The saturation field of the spin-1 Heisenberg sawtooth chain with biquadratic exchange

Each cell n ∈ ℤ has spins aₙ and bₙ of length 1 (ħ = 1), and

H = H₀ − h Sᶻ_total, with H₀ = Σₙ [aₙ·bₙ + bₙ·aₙ₊₁ + aₙ·aₙ₊₁ − (aₙ·bₙ)² − (bₙ·aₙ₊₁)² − (aₙ·aₙ₊₁)²].

Bracket h_sat, the least h at which the polarized state is a ground state.

Bounds and percentage ranges are rounded outwards (lower ends down, upper ends up). Excesses come from the printed numbers.

The polarized state has ⟨H₀⟩ = 3 × 1 − 3 × 1 = 0 per cell. A magnon (one spin lowered by a step) of momentum k costs an eigenvalue of h + T, where the Hermitian matrix T has

T_aa = −4 + 2 cos k, T_bb = −2, T_ab = 1 + e^(−ik).

With u = cos k, det(h + T) = h² + 2uh − 6h − 6u + 6. This is h(h − 4) at k = 0 and (h − 6)(h − 2) at k = π. Over all k, the largest root in h occurs at k = π. Below it a magnon lowers the energy, so h_sat ≥ h₁ = 6, where det(h + T) = 6(u + 1).

N magnons that change H₀ by E prove h_sat ≥ −E/N. A site named twice is lowered twice. On Bloch sums of the magnon pairs a₁a₁, a₁b₁, a₁a₂ and b₁b₁ with momentum 0, H₀ changes by [[−14, 2, 4, −2], [2, −6, 1, 2], [4, 1, −8, 0], [−2, 2, 0, −6]], with lowest level at most −16.5997, so h_sat ≥ 8.2998, above h₁. Each row below limits the span from the first magnon to the last, in sites ordered a₁, b₁, a₂, …, which cramps the larger N.

N | greatest span | states | momentum | mean span | h_sat ≥ | above h₁?
2 | 48 | 98 | 0 | 0.4 | 8.4793 | yes
3 | 24 | 648 | π | 12.1 | 7.6190 | yes
4 | 12 | 860 | 0 | 7.6 | 8.2979 | yes
5 | 8 | 756 | π | 7.2 | 6.9154 | yes
6 | 6 | 432 | 0 | 5.7 | 6.1650 | yes

The two magnons favour a₁a₁ (75%), a₁a₂ (14%) and b₁b₁ (4.6%), with the rest spread over other configurations.

From above, H is the sum of the translates of

K = a₁·b₁ + b₁·a₂ + a₁·a₂ − (a₁·b₁)² − (b₁·a₂)² − (a₁·a₂)² − h[(1/2) (aᶻ₁ + aᶻ₂) + bᶻ₁],

whose polarized state lies below all its states with 1, 2, 3 and 4 magnons beyond h ≈ 6.000, 9.012, 5.139 and 4.090 respectively (no larger number needs more than the highest of these), so h_sat ≤ 9.012. Longer runs of sites, and added terms that cancel between translates, give these upper bounds:

best cluster tried of each length | equal shares | best terms added | excess over 8.4793 | time
a₁b₁a₂ | 9.012 | 9.012 | 6.3% | 0.04 s
a₁…b₂ | 10.090 | 8.966 | 5.7% | 0.07 s
a₁…a₃ | 10.768 | 8.596 | 1.4% | 0.2 s
a₁…b₃ | 10.359 | 8.588 | 1.3% | 1 s

So 8.4793 ≤ h_sat ≤ 8.588, which exceeds h₁ by 41.3 to 43.2%. The lower bound comes from the row with N = 2 and greatest span 48, and the upper from the row a₁…b₃, by separate certificates that are not printed.

With coupling g on (aₙ·bₙ)² + (bₙ·aₙ₊₁)² + (aₙ·aₙ₊₁)², and 2, 3 and 4 magnons kept within spans of only 32, 16 and 10 sites, which can understate or hide their binding:

g | h₁ | reached at | from 2 to 4 magnons | best upper bound on a₁…b₃
−0.25 | 6 | k = π | not needed | 6.0001
−0.5 | 6 | k = π | 6.6589 (N = 2) | 6.7792
−1.5 | 6 | k = π | 10.3813 (N = 2) | 10.4777
−2 | 6 | k = π | 12.3077 (N = 2) | 12.3967
−3 | 6 | k = π | 16.1883 (N = 2) | 16.2694